Lehmann's bounds on two ¹Σ⁺ levels of Li₂⁴⁺ beside two charges −1/2 (line, R = 0.8 bohr)

Two electrons move in the continuum around fixed point charges: Li(1), Li(2), X(1) and X(2) lie on a line in that order, with spacing R, where R = 0.8. In atomic units Ĥ = h₁ + h₂ + 1/r₁₂, with h = −∇²/2 − 3/r_Li(1) − 3/r_Li(2) + (1/2)/r_X(1) + (1/2)/r_X(2). Energies omit the Coulomb energy among the centres, −(3/2)/0.8 + (1/4)/0.8 + 9/0.8 − 2·(3/2)/1.6 − (3/2)/2.4 = 7.1875. The point group is C∞v, of whose rotations about the z axis only multiples of 45° are used to sort the states. In the sector ¹Σ⁺ (totally symmetric), the levels are E₀ ≤ E₁ ≤ …, with each multiplet counted once. Enclose the lowest few together.

Energy bounds are rounded outwards (lower ones and ρ down, upper ones up), and certified gaps are rounded up. The height above E₀ and its percentage come from the printed bounds.

The states of h below −1.12 are counted by the eigenvalues above 1 of its Birman–Schwinger kernel. Expanding that in 1540 Sturmians, with a bound on the rest, shows that eigenvalue number 15 is at most 0.939, so there are only 14: 6×σ + 3×π + δ. Gaussian orbitals |i⟩ approximate those, and 3×σ + 2×π more allow for correlation. Bounds on their residuals prove h ≥ Σ eᵢ|i⟩⟨i| − 1.12(1 − P), where P projects on all 21. These are the main ones used below, with their radius about the centre of |charge|, their mean inverse distance from each kind of centre (which shows where they sit) and their e:

orbital | √⟨r²⟩ | ⟨1/r_Li(1)⟩ | ⟨1/r_Li(2)⟩ | ⟨1/r_X(1)⟩ | ⟨1/r_X(2)⟩ | e
1σ | 0.631 | 2.46 | 2.18 | 0.84 | 0.50 | −8.438
2σ | 0.775 | 2.09 | 2.32 | 0.98 | 0.53 | −5.439
3σ | 1.71 | 0.94 | 0.74 | 0.55 | 0.41 | −2.553
4σ | 2.1 | 0.70 | 0.75 | 0.49 | 0.38 | −1.826
5σ | 2.1 | 0.64 | 0.68 | 0.77 | 0.63 | −1.408
6σ | 3.4 | 0.47 | 0.39 | 0.33 | 0.30 | −1.205

Without repulsion a configuration has its bare energy, the sum of its e. A state with an electron outside P is only known to lie above −8.438 − 1.12 = −9.558, a ceiling on every bound from these orbitals. Bazley's projection restores part of the repulsion: by Cauchy–Schwarz, 1/r₁₂ is at least the operator that is (Q r₁₂ Q)⁻¹ on a set Q of configurations and 0 elsewhere, so that replacement lowers every level.

Alone in Q, a configuration is lifted by 1/⟨r₁₂⟩, which is less than its true ⟨1/r₁₂⟩, while the others stay at their bare energies. The lowest few are:

sector | configuration | bare | ⟨r₁₂⟩ | bare + 1/⟨r₁₂⟩ | ⟨1/r₁₂⟩
¹Σ⁺ | (1σ)² | −8.438 − 8.438 = −16.876 | 0.7273 | −15.50 | 1.81
¹Σ⁺ | 1σ 2σ | −8.438 − 5.439 = −13.877 | 0.6679 | −12.38 | 2.05
¹Σ⁺ | 1σ 3σ | −8.438 − 2.553 = −10.991 | 1.592 | −10.36 | 0.857
¹Σ⁺ | (2σ)² | −5.439 − 5.439 = −10.878 | 0.9367 | −9.81 | 1.53
¹Σ⁺ | 1σ 4σ | −8.438 − 1.826 = −10.264 | 1.906 | −9.74 | 0.693
¹Σ⁺ | 1σ 5σ | −8.438 − 1.408 = −9.846 | 2.040 | −9.36 | 0.652
¹Σ⁺ | 1σ 6σ | −8.438 − 1.205 = −9.643 | 3.181 | −9.33 | 0.428

That projection supplies a ρ ≤ Eₙ. Take the lowest n Ritz functions ψ of K correlated Gaussians, with upper bounds λ and residuals r = (Ĥ − λ)ψ. If their matrix of (Ĥ − x)(Ĥ − ρ) has k negative eigenvalues, then at least k levels lie between x and ρ, so Eₙ₋ₖ > x. That is Lehmann's bound. Even with half its kinetic energy, h is certified to stay above −13.4. So with T the electrons' kinetic energy and any s > 0, Ĥ + c ≥ (T + s)/2 for c = 26.8 + s/2. Dividing the product by Ĥ + c gives a weighted bound, in which (ρ + c)μ takes the place of ‖r‖² when x is near λ, for a certified μ ≥ 2⟨r|(T + s)⁻¹|r⟩. For comparison, "one by one" estimates the gap from applying that to single functions from the top down, each taking as its ρ the better of the result for the level above and Bazley's bound on it.

¹Σ⁺ has 9·10/2 (σ⊗σ) + 5·6/2 (π⊗π) + 1·2/2 (δ⊗δ) = 61 configurations. With Q made from the lowest orbitals:

orbitals | size of Q | E₀ ≥ | E₁ ≥ | E₂ ≥
1 | 1 | −15.502 | −13.877 | −10.991
2 | 3 | −15.446 | −12.379 | −10.991
4 | 4 | −15.436 | −12.379 | −10.991
5 | 7 | −15.407 | −12.372 | −10.330
8 | 13 | −15.402 | −12.343 | −10.325
14 | 28 | −15.391 | −12.332 | −10.303
17 | 39 | −15.370 | −12.250 | −10.301
21 | 61 | −15.269 | −12.137 | −10.236

Take n = 2, ρ = −10.236, s = 5 and c = 29.3. In brackets is each Ritz value's gap to its weighted lower bound, with both rounded outwards:

K | λ₀ | λ₁ | seconds
8 | −15.031 (1.073) | −11.841 (2.582) | 0.3
16 | −15.138 (0.296) | −11.934 (1.019) | 0.5
32 | −15.164 (0.054) | −11.971 (0.214) | 1.1
64 | −15.1691 (0.0077) | −11.979 (0.031) | 3.3
128 | −15.16979 (0.00088) | −11.9809 (0.0036) | 8.3
256 | −15.169872 (0.000078) | −11.98110 (0.00041) | 31

At K = 256, the certified gaps compare with the estimates from the matrix's diagonal alone:

level | ‖r‖²/(ρ − λ) | unweighted gap | μ(ρ + c)/(ρ − λ) | weighted gap | one by one
E₀ | 0.922/4.933872 ≈ 0.19 | 0.19 | 1.99×10⁻⁵·19.064/4.933872 ≈ 7.7×10⁻⁵ | 0.000078 | 0.00011
E₁ | 0.916/1.74510 ≈ 0.52 | 0.53 | 3.68×10⁻⁵·19.064/1.74510 ≈ 0.00040 | 0.00041 | 0.00040

level | leading configurations (uncertified) | best enclosure | height above E₀
E₀ | (1σ)² 98% | [−15.169950, −15.169872] | —
E₁ | 1σ 2σ 97% | [−11.98151, −11.98110] | [3.188362, 3.188850] (±0.0077%)